Ground-state energy in 24 dimensions of jellium with the Coulomb repulsion 1/r

Identical classical particles lie in 24 dimensions at mean density 1, with the pair energy v(r) = 1/r. A uniform neutralizing background removes the k = 0 Fourier component. Bound e₀, the infimum of the energy per particle e over all periodic configurations, with any cell and any number of particles in it.

Bounds are rounded outwards (lower ones down, upper ones up). Gaps come from the printed bounds.

The potential is a mixture of Gaussians, v = ∫ exp(−τr²) dμ with dμ = τ^(−1/2) dτ/√π. Each is positive and has a positive transform, so it contributes at least the larger of 0 and [(π/τ)¹² − 1]/2, before the background is subtracted. So split v at τ = π into the narrow part s = erfc(√π r)/r and the wide part w, with ŵ(k) = ∫₀^π (π/τ)¹² exp(−π²k²/τ) dμ. Poisson summation gives
e = b + ½ Σ n s(r) + ½ Σ m ŵ(k),
where n is the mean number of partners at distance r, m ≥ 0 is the Bragg intensity at |k| > 0 (1 for each reciprocal vector of a lattice), and transforms use exp(−2πik·x). Both sums are nonnegative, as in Onsager's argument, so e₀ ≥ b = [−ŝ(0) − w(0)]/2 = (−2/23 − 2)/2 = −24/23.

Crystals, with both sums taken over all shells and their tails bounded:
crystal | first two r (n) | ½ Σ n s | first two k (m) | ½ Σ m ŵ | e, at most
Leech | 2 (196560), 2.449 (1.68×10⁷) | 0.029220 | 2 (196560), 2.449 (1.68×10⁷) | 0.097897 | −0.916361
D₂₄⁺ | 1.414 (1104), 2 (170064) | 0.1790214 | 1.414 (1104), 2 (170064) | 4.2640959 | 3.399640
D₂₄* | 1.029 (48), 1.456 (1104) | 0.379925 | 1.374 (1104), 1.943 (170064) | 8.417279 | 7.753726
D₂₄ | 1.374 (1104), 1.943 (170064) | 0.283645 | 1.029 (48), 1.456 (1104) | 284.109519 | 283.349686
ℤ²⁴ | 1 (48), 1.414 (1104) | 0.5428394 | 1 (48), 1.414 (1104) | 552.2488285 | 551.748190

The sums can't both be small. For any radial Schwartz function g, Σ n g(r) − Σ m ĝ(k) = ĝ(0) − g(0), so g ≤ s and ĝ ≥ −ŵ give Cohn and Kumar's bound e₀ ≥ b + [ĝ(0) − g(0)]/2. One shell, the same in r and k, satisfies this identity for every cubic in x = πr² times e⁻ˣ if x² − 21x + 91 = 0 and n = m = eˣ/((1/6)x − 1). The larger root is x = 14.89, so r = 2.1769 and n = 1972000. A cubic can thus gain at most (1972000/2)(2.229×10⁻⁸ + 6.041×10⁻⁸), which rounds up to 0.0816. With x = πr² and y = πk², the transform takes x, x², x³ times e⁻ˣ to 12 − y, 156 − 26y + y², 2184 − 546y + 42y² − y³ times e⁻ʸ. So
g = (−0.155 − 0.0175x + 0.00571x² − 0.000239x³) e⁻ˣ has
ĝ = (0.003784 − 0.000466y − 0.004328y² + 0.000239y³) e⁻ʸ.
Interval arithmetic proves both inequalities for this pair, which gains 0.079392: e₀ ≥ −0.965.

Optimized polynomials, verified in the same way. Gaps are relative to the correlation energy, 0.9164, by which the upper bound undercuts the 0 of uncorrelated particles. The shells (uncertified) are the first with a weight over 0.001 in the relaxed optimum, the cheapest n, m ≥ 0 that obey Poisson's formula to that degree. No configuration need have them.
degree | r (n) | k (m) | lower bound | gap | seconds
3 | 2.177 (1.97×10⁶) | 2.177 (1.97×10⁶) | −0.9620 | 5.0% | 0.03
7 | 2.073 (5.25×10⁵), 2.66 (1.71×10⁸) | 2.073 (5.25×10⁵), 2.66 (1.71×10⁸) | −0.9356 | 2.1% | 0.05
11 | 2.032 (3.07×10⁵), 2.543 (4.85×10⁷) | 2.032 (3.07×10⁵), 2.543 (4.85×10⁷) | −0.92485 | 0.93% | 0.05
19 | 2.007 (216714), 2.471 (2.15×10⁷) | 2.007 (216714), 2.471 (2.15×10⁷) | −0.91829 | 0.21% | 0.1
31 | 2.001 (198798), 2.452 (1.73×10⁷) | 2.001 (198798), 2.452 (1.73×10⁷) | −0.916929 | 0.062% | 0.2
So −0.916929 ≤ e₀ ≤ −0.916361. Cohn, Kumar, Miller, Radchenko and Viazovska proved the Leech lattice optimal for every Gaussian, so it is the true ground state here.

On the Leech crystal, the slack n (s − g)/2 or m (ŵ + ĝ)/2 of the last g is shared as 0.1% at r = 2, 0.3% at r = 2.449, 0.7% at r = 2.828, 0.1% at k = 2, 0.3% at k = 2.449, 0.7% at k = 2.828 and 97.8% farther out.

With the g of degree 31, Σ n (s − g) is at most twice the gap of 0.000568 in any configuration at least as good as the best crystal here. For r ≤ 1.6, s − g ≥ 6.4×10⁻⁵, so a particle averages at most 18 partners there, where an ideal gas has 153. For r ≤ 1.8, s − g ≥ 2.3×10⁻⁶, so a particle averages at most 494 partners there, where an ideal gas has 2600.